Josephson array at offset charge 1/2 on the anisotropic triangular lattice: moment bootstrap

On the infinite anisotropic triangular lattice (parallel chains, joined by zigzag bonds), each site has a phase θ and an integer charge n = −i∂/∂θ. A site has 2 chain bonds and 4 zigzag bonds. With ν = n − 1/2 and θ_ij = θ_i − θ_j,
H = ½ Σ ν_i² − 0.02 Σ_chain cos θ_ij − 0.04 Σ_zigzag cos θ_ij.
Bound the ground-state energy per site, e.

Bounds and proved ranges are rounded outwards (lower ends down, upper ends up). Gaps come from the rounded bounds.

A first lower bound is an uncertainty relation. Let C + iS = 0.02 Σ_chain exp i(θ − θ_j) + 0.04 Σ_zigzag exp i(θ − θ_j) around a site, so that C² + S² ≤ 0.04. For A = ν − i(0.9)S, A†A ≥ 0 reads ν² ≥ 0.9C − 0.81S². A site's energy is at least ½ν² − ½C ≥ 0.405C² − 0.05C − 0.0162, so e ≥ −0.018. Using instead ν² ≥ 1/4 and C ≤ 0.2 gives 0.025.

Trial states give the upper bounds 0.0974 from a mean-field product with ⟨n⟩ = 0.50 and |⟨exp iθ⟩| = 0.55; 0.0965 from a product of clusters of 4 sites.

The bootstrap works with the moments of a large periodic lattice's ground state, which stays a ground state when averaged over the space group, complex conjugation, the global phase and (θ, ν) → (−θ, −ν). Let 1 be a neighbour of site 0 across a chain bond and 2 be a neighbour across a zigzag bond, with a prime for another such neighbour, and average over the choices. Products are Weyl-ordered. Then
e = ½⟨ν²⟩ − 0.02⟨cos(θ₀ − θ₁)⟩ − 0.08⟨cos(θ₀ − θ₂)⟩.
Minimizing this under constraints that the ground state obeys gives a lower bound. For any operators O, the matrix ⟨O†O′⟩ is positive (positivity), and ⟨[H, O]⟩ = 0 (stationarity). As no O can lower the energy, the matrix G(O, O′) = ½⟨O†[H, O′] + O′†[H, O]⟩ is positive too (stability). For example,
⟨[H, ν₀ exp i(θ₀ − θ₁)]⟩ = −0.01 − 0.01⟨cos(θ₁ − θ₁′)⟩ − 0.08⟨cos(θ₁ − θ₂)⟩ − ⟨ν₀ν₁ cos(θ₀ − θ₁)⟩ + ⟨ν₀² cos(θ₀ − θ₁)⟩ + 0.01⟨cos(2θ₀ − 2θ₁)⟩ + 0.01⟨cos(2θ₀ − θ₁ − θ₁′)⟩ + 0.08⟨cos(2θ₀ − θ₁ − θ₂)⟩ = 0
⟨[H, ν₀ exp i(θ₀ − θ₂)]⟩ = −0.02 − 0.02⟨cos(θ₁ − θ₂)⟩ − 0.06⟨cos(θ₂ − θ₂′)⟩ − ⟨ν₀ν₂ cos(θ₀ − θ₂)⟩ + ⟨ν₀² cos(θ₀ − θ₂)⟩ + 0.02⟨cos(2θ₀ − 2θ₂)⟩ + 0.02⟨cos(2θ₀ − θ₁ − θ₂)⟩ + 0.06⟨cos(2θ₀ − θ₂ − θ₂′)⟩ = 0
G(ν, ν) = 0.02⟨cos(θ₀ − θ₁)⟩ + 0.08⟨cos(θ₀ − θ₂)⟩
G(exp(iθ), exp(iθ)) = 1/2
G(ν exp(iθ), ν exp(iθ)) = 1/8 + (3/2)⟨ν²⟩ + 0.02⟨cos(θ₀ − θ₁)⟩ + 0.08⟨cos(θ₀ − θ₂)⟩
G(exp(iθ), ν exp(iθ)) = 1/4 + ⟨ν²⟩

The first rung is positivity for the operators 1, ν₀, and ν_j and exp ±iθ_0j for the 6 neighbours j of site 0. Later rungs add stationarity and stability, which grow with the moments in use, and these groups of operators (not counting any that the first rung has):
phases (19 operators): exp iθ within two steps
two-step (54 operators): exp iθ_ik for two-step paths ijk that contain site 0
doubles (12 operators): exp 2iθ_ij on bonds at site 0
kicks (38 operators): exp iθ_i times 1, ν_i, ν_j or exp iθ_ij on the same bonds
currents (24 operators): ν_i exp ±iθ_ij there
integers: ⟨O†N(N − 1)O′⟩ is positive for phase factors O, as N = n₀ or n₀ + n_j is a whole number
Each dual certificate is checked in interval arithmetic. Its residual is controlled by a priori bounds from ⟨ν²⟩ ≤ 0.46, which holds because e is at most the energy of n = 0.

Each row keeps the earlier constraints. Where there was a choice, the first column shows the gap that each candidate would leave, and the best was taken. Gaps to 0.0965 are relative to the best trial state's gain over the state n = 0, which is 1/8 − 0.0965 = 0.0285.
gap if added | added | moments | largest matrix | e ≥ | gap | seconds (other candidates excluded)
– | first rung | 21 | 20 | −0.0088 | 369% | 0.02
phases 369%, two-step 356%, doubles 360%, kicks 347%, currents 347%, integers 107%, stationarity 369%, stability 369% | integers | 153 | 20 | 0.0659 | 107% | 0.04
phases 107%, two-step 95%, doubles 87%, kicks 38%, currents 46%, stationarity 107%, stability 107% | kicks | 181 | 38 | 0.0856 | 38% | 0.09
phases 30%, two-step 38%, doubles 38%, currents 33%, stationarity 37%, stability 38% | phases | 215 | 50 | 0.0880 | 30% | 0.1
two-step 30%, doubles 30%, currents 24%, stationarity 30%, stability 30% | currents | 221 | 50 | 0.0898 | 24% | 0.2
two-step 23%, doubles 24%, stationarity 24%, stability 24% | two-step | 978 | 98 | 0.0899 | 23% | 1
doubles 23%, stationarity 23%, stability 23% | stability | 1456 | 98 | 0.0899 | 23% | 6
doubles 23%, stationarity 22% | stationarity | 1456 | 98 | 0.0901 | 22% | 6
– | doubles | 1579 | 110 | 0.0901 | 22% | 8
The last rung has 99 stationarity equations. Its gap is 346% without integers, 26% without currents, 23% without stability, 23% without two-step, 23% without stationarity, 23% without kicks and still 22% without doubles or without phases.

Some optimal moments of the first and last rungs follow. They are uncertified, and quantities at an optimum use their unrounded values. Extremizing a moment on the last rung, with the energy held below the best trial state's, proves a range for it. A dash marks a first-rung moment that isn't in e, or a range that wasn't calculated.
moment | first rung | last rung | proved range
⟨ν²⟩ | 0.018 | 0.255 | 0.251 to 0.274
⟨cos(θ₀ − θ₁)⟩ | 0.17 | 0.36 | 0.13 to 0.43
⟨cos(θ₀ − θ₂)⟩ | 0.18 | 0.38 | 0.27 to 0.41
⟨ν₀ν₁⟩ | – | −0.021 | –
⟨cos(2θ₀ − 2θ₁)⟩ | – | −0.005 | –
At the last optimum, G(exp(iθ), ν exp(iθ))² ≤ G(exp(iθ), exp(iθ)) G(ν exp(iθ), ν exp(iθ)) reads 0.505² ≤ 0.500 × 0.545. In all, 0.0901 ≤ e ≤ 0.0965.

With integers, kicks, phases, currents and two-step added, at other Josephson couplings:
factor | e ≥ | trial state's e | ⟨ν²⟩
1/4 | 0.1167 | 0.1184 | 0.2499 to 0.2558
1/2 | 0.1081 | 0.1115 | 0.249 to 0.265
2 | 0.049 | 0.063 | 0.249 to 0.344
4 | −0.048 | −0.021 | 0.25 to 0.47